²²Ne in the d5/2–s1/2 shell model with a surface delta force, spin 4

²²Ne is modelled as two protons and four neutrons outside an inert ¹⁶O core, in the finite basis of the orbits 0d5/2 and 1s1/2 at ε = 0 and 0.9 MeV. They interact only through the surface delta force −4πA δ(Ω₁₂), with all radial integrals set to 1 and A = 0.7 MeV. Bound E, the lowest of the 46 levels with spin I = 4.

Bounds are rounded outwards (lower ones down, upper ones up). Gaps come from the printed numbers.

Diagonal elements of the interaction V, in MeV:
d5/2–d5/2, J = 0…5: −2.10, −1.14, −0.48, −0.64, −0.20, −1.00
d5/2–s1/2, J = 2, 3: −0.56, −1.40 (T = 0) and −0.84, 0 (T = 1)
s1/2–s1/2, J = 0, 1: −0.70, −0.70
Between J = 0 pairs in d5/2, s1/2, V ≈ [−2.10, −1.21; −1.21, −0.70].

Average over all determinants of protons (d5/2)², neutrons (d5/2)⁴. Pair counts times means of the unrounded V, isospin 0 then 1, are (14/3)·(−0.900) + (31/3)·(−0.420) for d5/2–d5/2. With Σε = 0, this centroid, taken without regard to spin, is −8.54.

H is the sum over 15 pairs of V + (ε₁ + ε₂)/5, whose lowest eigenvalues, with their (J, T), are at least −2.719 (0, 1), −1.904 (3, 0), −1.660 (1, 0) and −1.212 (2, 1). So E ≥ 15·(−2.719) ≥ −40.79. By Yang's bound one pair state holds at most 6·12/(2·16) = 9/4 pairs, so filling the multiplets gives E ≥ (27/4)·(−2.719) + (33/4)·(−1.904) ≥ −34.07.

Minimizing ⟨H⟩ over two-body density matrices that obey necessary conditions gives a lower bound. Coupled to good angular momentum, the matrix has 16 entries, with ⟨I²⟩ = 20 (which fixes the spin only on average) and ⟨T²⟩ ≥ 2. D, Q and G require ⟨O†O⟩ ≥ 0 for O = aa, a†a† and a†a, and T1 and T2 require ⟨O†O + OO†⟩ ≥ 0 for a†a†a† and a†a†a, in blocks labelled by the rank and isospin of O. Where a row's optimum clearly violates a block not yet imposed, one is named. The last row gives up isospin averaging, to fix exactly Z = 2 valence protons.
conditions | blocks, largest size | E ≥ | gap | violated eigenvalue | time
D | 8, 2 | −26.82 | 310% | G(1, 0): −2.2 | 10 ms
DQ | 16, 2 | −26.80 | 309% | G(1, 0): −2.0 | 20 ms
DG | 20, 3 | −17.44 | 99.6% | T2(3/2, 1/2): −0.25 | 20 ms
DQG | 28, 3 | −17.44 | 99.6% | T2(3/2, 1/2): −0.25 | 30 ms
+T1 | 40, 6 | −16.35 | 75% | T2(3/2, 1/2): −0.19 | 50 ms
+T2 | 55, 18 | −14.46 | 33% | – | 0.1 s
+sharp Z | 62, 36 | −14.00 | 22% | – | 0.2 s
From above, diagonalization (116 states, 20 ms) gives −13.00. So −14.00 ≤ E ≤ −13.00 MeV, with the lower bound from the +sharp Z row, whose own certificate isn't printed. Gaps to that upper bound are shares of 4.46 MeV, the trial state's gain below the centroid.

In the trial state, the DQG certificate's squares make up its gap of 4.44 MeV (G 72%, D 28%). Of its 12 G blocks, these matter most. Listed, from unrounded values, are the lowest eigenvalue at the DQ optimum, the MeV lost if the block is dropped, its squares' value in the trial state, and the main transitions in its leading square.
block | eigenvalue | loss | value | transitions
(3, 0) | −0.91 | 1.5 | 1.26 | 43% s1/2→d5/2, 30% d5/2→s1/2, 27% d5/2→d5/2
(1, 0) | −2.00 | 0.36 | 0.28 | 66% s1/2→s1/2, 34% d5/2→d5/2
(3, 1) | −0.03 | 0.16 | 0.99 | 55% d5/2→d5/2, 28% s1/2→d5/2, 17% d5/2→s1/2
(1, 1) | −0.49 | 0.065 | 0.31 | 51% d5/2→d5/2, 49% s1/2→s1/2
(2, 1) | −0.03 | 0.023 | 0.37 | 87% s1/2→d5/2, 11% d5/2→d5/2

The orbits' occupations (uncertified), and the number of pairs in the fullest J = 0 isotriplet:
optimum | d5/2 | s1/2 | pairs
DQ | 4.00 | 2.00 | 9.20
DQG | 4.75 | 1.25 | 2.08
+T1 | 4.60 | 1.40 | 2.32
+T2 | 5.14 | 0.86 | 1.58
diagonalization | 5.01 | 0.99 | 1.12

The lowest level of each of these spins, with the same H, has these two lower bounds and upper bound:
I | DQG | +T2, proton number fixed exactly | E ≤
0 | −18.41 | −15.65 | −15.43
2 | −18.22 | −15.19 | −14.45
4 | −17.44 | −14.00 | −13.00
6 | −15.80 | −11.91 | −10.82
8 | −13.06 | −8.66 | −8.44
Above the I = 0 level, I = 2 lies at 0.24 to 1.20, I = 4 lies at 1.43 to 2.65 and I = 6 lies at 3.52 to 4.83 MeV, and I = 8 lies above it too. A mixture of the I = 0 and 8 trial states has the same ⟨I²⟩ as I = 4 and an energy of at most −13.48, so no further positivity condition could lift that spin's bound above that energy.